Casimir bounds for Ni₄Cr₄Cu₂ as a ring of 9 with one edge capped

Sites 1, 2, 3, 9 are Ni²⁺ (s = 1); sites 4, 6, 8, 10 are Cr³⁺ (s = 3/2); sites 5, 7 are Cu²⁺ (s = 1/2). H = Σ J Sᵢ·Sⱼ over 11 bonds (model values, cm⁻¹):
J = 20 on 5–6, 6–7
J = 10 on 4–5, 7–8
J = 8 on 1–2, 3–4, 8–9
J = −4 on 1–9, 1–10, 2–3, 2–10
Bound E₀, the lowest of its 82,944 energies, by splitting H into solvable pieces.

Bounds are rounded outwards (lower ones down, upper ones up). Gaps, the slack and its shares come from the printed numbers.

If H is a sum of pieces, E₀ is at least the sum of their lowest eigenvalues. S(A) sums the spins on the sites A, so S(A)² = Σ s(s+1) + 2Σ Sᵢ·Sⱼ. Two such spins of sizes a and b, coupled to c (written a ⊗ b → c), have S(A)·S(B) = [c(c+1) − a(a+1) − b(b+1)]/2. Images are under (1 2)(3 9)(4 8)(5 7).

Minimizing each bond, E₀ ≥ −8×1×(1 + 1) − 2×4×1×1 − 2×4×1×(3/2) − 2×8×1×(3/2 + 1) − 2×10×(1/2)×(3/2 + 1) − 2×20×(1/2)×(3/2 + 1) = −151. That would need S₅·S(4,6) = −2×1.25 = −2.5, below its minimum −2.

A star is a site with some of its neighbours. A linear program shares the couplings among stars:
  10 S₅·S(4,6) ≥ −10×(1/2)×(3 + 1) = −20; likewise S₇·S(6,8)
  10 S₆·S(5,7) ≥ −10×1×(3/2 + 1) = −25
  8 S₁·S₂ ≥ −8×1×(1 + 1) = −16
  −4 S₁·S₉ ≥ −4×1×1 = −4; likewise S₂·S₃
  −4 S₁·S₁₀ ≥ −4×1×(3/2) = −6; likewise S₂·S₁₀
  8 S₃·S₄ ≥ −8×1×(3/2 + 1) = −20; likewise S₈·S₉
Pairs in several pieces get their full J: 2×10 = 20 on 5–6 (and pairs equivalent by symmetry). So E₀ ≥ −2×20 − 25 − 16 − 2×4 − 2×6 − 2×20 = −141. Triangles such as S(1,2,10)² gain nothing.

S(A)², S(B)² and S(A)·S(B) commute, so mixed pieces are solvable too, bonded or not:
  10 S₅·S(4,6) ≥ −10×(1/2)×(3 + 1) = −20; likewise S₇·S(6,8)
  −4 S₁₀·S(1,2) + 4 S(1,2)² is least at 3/2 ⊗ 0 → 3/2: −4×0 + 4×0 = 0
  −4 S₁·S₉ ≥ −4×1×1 = −4; likewise S₂·S₃
  8 S₃·S₄ ≥ −8×1×(3/2 + 1) = −20; likewise S₈·S₉
  10 S₅·S₆ ≥ −10×(1/2)×(3/2 + 1) = −12.5; likewise S₆·S₇
Pairs in several pieces get their full J: 2×10 = 20 on 5–6 (and pairs equivalent by symmetry). Subtract the squares' s(s+1) terms, 8×2 = 16. So E₀ ≥ −2×20 − 2×4 − 2×20 − 2×12.5 − 16 = −129.

Any state's mean energy bounds E₀ from above. A collinear state with 4, 6, 8 down frustrates 1–2 and gives −2×15 − 2×12 − 2×7.5 − 2×6 − 2×4 + 8 = −81. In a coupled state Sᵢ acts as gᵢS(A) (projection theorem), with g = 1 at first. Joining A to B adds the energy K times the product S(A)·S(B), where K = Σ J gᵢgⱼ over the bonds between them:
  Align S(5,10) to 2: g = 1/4 for s = 1/2 and 3/4 for s = 3/2.
  S₁ with S₂, 1 ⊗ 1 → 0: product (0 − 2 − 2)/2 = −2, K = 8, energy −16.
  S₃ with S₄, 1 ⊗ 3/2 → 1/2: product (0.75 − 2 − 3.75)/2 = −2.5, K = 8, energy −20; g scales by (2 − 2.5)/0.75 = −2/3 and 5/3.
  S₈ with S₉, 3/2 ⊗ 1 → 1/2: product (0.75 − 3.75 − 2)/2 = −2.5, K = 8, energy −20; g scales by (3.75 − 2.5)/0.75 = 5/3 and −2/3.
  S(3,4) with S(5,10), 1/2 ⊗ 2 → 3/2: product (3.75 − 0.75 − 6)/2 = −1.5, K = 10×(1/4)×(5/3) = 25/6, energy −6.25; g scales by (0.75 − 1.5)/3.75 = −1/5 and 6/5.
  S₆ with S(8,9), 3/2 ⊗ 1/2 → 2: product (6 − 3.75 − 0.75)/2 = 0.75, K = 0, energy 0; g scales by (3.75 + 0.75)/6 = 3/4 and 1/4.
  S(6,8,9) with S₇, 2 ⊗ 1/2 → 3/2: product (3.75 − 6 − 0.75)/2 = −1.5, K = 20×(3/4) + 10×(5/12) = 115/6, energy −28.75; g scales by (6 − 1.5)/3.75 = 6/5 and −1/5.
  S(3,4,5,10) with S(6,7,8,9), 3/2 ⊗ 3/2 → 0: product (0 − 3.75 − 3.75)/2 = −3.75, K = 20×(3/10)×(9/10) = 5.4, energy −20.25.
So E₀ ≤ −16 − 2×20 − 6.25 − 28.75 − 20.25 = −111.25, with S = 0.

method | certified E₀ | relative gap to −116.98
11 bonds | ≥ −151.00 | 29%
+ 16 stars | ≥ −141.00 | 21%
+ 1 triangle | ≥ −141.00 | 21%
9 pieces as above | ≥ −129.00 | 10%
best mixed pieces found (1 s) | ≥ −125.84 | 7.6%
SDP, ⟨O†O⟩ ≥ 0 for O linear in the spins (25 moments, <0.1 s) | ≥ −175.24 | 50%
SDP, O quadratic (515 moments, 0.4 s) | ≥ −118.87 | 1.6%
collinear | ≤ −81.00 | 31%
coupled | ≤ −111.25 | 4.9%
matrix-product state (61 multiplets kept, S = 1, 1 s) | ≤ −116.98 | 0

Uncertified ⟨Sᵢ·Sⱼ⟩, averaged over images, in the matrix-product state (coupled state in brackets): −1.07 (−2.00) on 1–2, 0.70 (0.00) on 1–9, 0.66 (0.00) on 1–10, −2.41 (−2.50) on 3–4, −0.64 (−0.63) on 4–5, −1.15 (−1.07) on 5–6. The last split's slack, −116.98 + 129 = 12.02, divides among its pieces by how far their means in that state (from unrounded correlations) exceed their minima:
piece | mean | minimum | share with images
10 S₅·S(4,6) | −17.94 | −20 | 34%
−4 S₁·S₉ | −2.8 | −4 | 20%
−4 S₁₀·S(1,2) + 4 S(1,2)² | 2.1 | 0 | 17%
10 S₅·S₆ | −11.52 | −12.5 | 16%
8 S₃·S₄ | −19.29 | −20 | 12%
Rounding makes the shares total 99%.